How much charge puts ArH¹⁸⁺'s 4fφ level at −12.5?

An electron in ℝ³ has H = −½Δ − λ(18/r_A + 1/r_B) in atomic units, with A and B fixed 1 apart. 4fφ is the lowest level with axial angular momentum 3. We enclose the coupling λ at which its energy is −12.5.

Bounds are rounded outwards (lower ones down, upper ones up), and the denominator ⟨P·WP⟩ is rounded down. Gaps come from the printed bounds.

Put ξ = r_A+r_B, η = r_B−r_A and ψ = (x+iy)³e^(−2.5ξ)P(ξ,η), with AB along z. Times 2r_Ar_B, the equation becomes LP = λWP, with W = 19ξ + 17η ≥ 2 and
LP = −(ξ²−1)(P_ξξ − 5P_ξ) − 8ξ(P_ξ − 2.5P) − (1−η²)(P_ηη − 6.25P) + 8ηP_η.
L is symmetric for the weight [(ξ²−1)(1−η²)]³e^(−5ξ), under which ξ and η are independent, with ⟨ξ⟩ = 726/365, ⟨ξ²⟩ = 7633/1825, ⟨η²⟩ = 1/9, ⟨η⁴⟩ = 1/33, ⟨η⁶⟩ = 5/429, ⟨η⁸⟩ = 7/1287, ⟨η¹⁰⟩ = 7/2431 and ⟨η¹²⟩ = 7/4199.

λ is the lowest eigenvalue of this problem, and Temple's bound needs a floor ρ under the second. The values of 1/λ are the eigenvalues of the attraction relative to −½Δ + 12.5. For one charge Z they are (1/5)Z times 1/4 (once), 1/5, 1/6, …, from hydrogen's levels at m = 3. By Weyl's inequality, the sum's second is at most A's second plus B's first. So 1/λ₂ ≤ (18/5)(1/5) + (1/5)(1/4), and ρ = 100/77 will do. Adding the two top ones already gives λ ≥ 20/19.

L acts as
L(1) = 6.25 + 20ξ − 6.25η²,
L(η) = 14.25η + 20ξη − 6.25η³,
L(η²) = −2 + 24.25η² + 20ξη² − 6.25η⁴,
L(η³) = −6η + 36.25η³ + 20ξη³ − 6.25η⁵,
L(η⁴) = −12η² + 50.25η⁴ + 20ξη⁴ − 6.25η⁶,
so P = 3 + 7η + 9η² + 7η³ + 2η⁴ has LP = 0.75 + 60ξ + 57.75η + 140ξη + 175.5η² + 180ξη² + 210η³ + 140ξη³ + 44.25η⁴ + 40ξη⁴ − 43.75η⁵ − 12.5η⁶ and WP = 57ξ + 51η + 133ξη + 119η² + 171ξη² + 153η³ + 133ξη³ + 119η⁴ + 38ξη⁴ + 34η⁵.
Then ⟨P·LP⟩/⟨P·WP⟩ ≈ 1318.95/1228.60, the mean, is between 1.0735 and 1.0736, so λ ≤ 1.0736. The residual f = LP − 1.07WP is
0.75 − 0.99ξ + 3.18η − 2.31ξη + 48.17η² − 2.97ξη² + 46.29η³ − 2.31ξη³ − 83.08η⁴ − 0.66ξη⁴ − 80.13η⁵ − 12.5η⁶.
Averaged over η, f² is about 26.08 − 14.67ξ + 2.967ξ², and its exact coefficients give ⟨f²⟩ ≤ 9.31. The variance is at most ⟨f²/W⟩/⟨P·WP⟩, and W ≥ 2 puts that under 9.31/(2×1228.60) ≤ 0.00379. Temple's bound, mean − variance/(ρ − mean), is λ ≥ 1.0735 − 0.00379/(100/77 − 1.0736) ≥ 1.056.

Goerisch's device recovers what W ≥ 2 wastes: for any polynomial w, ⟨f²/W⟩ ≤ 2⟨fw⟩ − ⟨Ww²⟩ + ⟨(f−Ww)²⟩/2. From 4.66 at w = 0, the best w of degrees (0,1) in ξ and η gives 4.40 (λ ≥ 1.0575), (1,2) gives 3.95 (λ ≥ 1.0592), (1,4) gives 0.370 (λ ≥ 1.0721), (2,6) gives 0.231 (λ ≥ 1.0726) and (4,8) gives 0.225 (λ ≥ 1.0726).

At w = 0, dropping any term but the 3 from 3 + 7η + 9η² + 7η³ + 2η⁴ leaves only λ ≤ 1.16 without 7η, only λ ≤ 1.12 without 9η², [0.39, 1.09] without 7η³ and [1.009, 1.075] without 2η⁴.

Lehmann's method maximizes Temple's bound over all P of given degrees in ξ and η, still with ρ = 100/77. The small w has the same degrees as P, and the large w, which the gap refers to, one more in ξ and two more in η. Each row raises whichever degree turns out to help more.
degrees | λ ≥ (small w) | λ ≥ (large w) | λ ≤ | gap/λ | time
(0,0) | none | 0.735 | 1.200 | 43% | 2 ms
(0,1) | 0.688 | 1.045 | 1.103 | 5.4% | 3 ms
(0,2) | 1.016 | 1.067 | 1.079 | 1.1% | 4 ms
(0,3) | 1.0611 | 1.0717 | 1.0739 | 0.20% | 6 ms
(0,4) | 1.07019 | 1.07294 | 1.07337 | 0.040% | 9 ms
(0,5) | 1.07157 | 1.07313 | 1.07334 | 0.020% | 10 ms
(1,5) | 1.073133 | 1.073250 | 1.073277 | 0.0025% | 40 ms
(1,6) | 1.073188 | 1.073262 | 1.073276 | 0.0013% | 50 ms
(2,6) | 1.0732630 | 1.0732720 | 1.0732739 | 0.00018% | 0.1 s

By scaling, charges 18 and 1 at the distance λ have the energy (−12.5)/λ². By the virial theorem, distance times energy falls as they part, so ArH¹⁸⁺ at 1 has 4fφ above (−12.5)/1.073272 ≥ −11.65.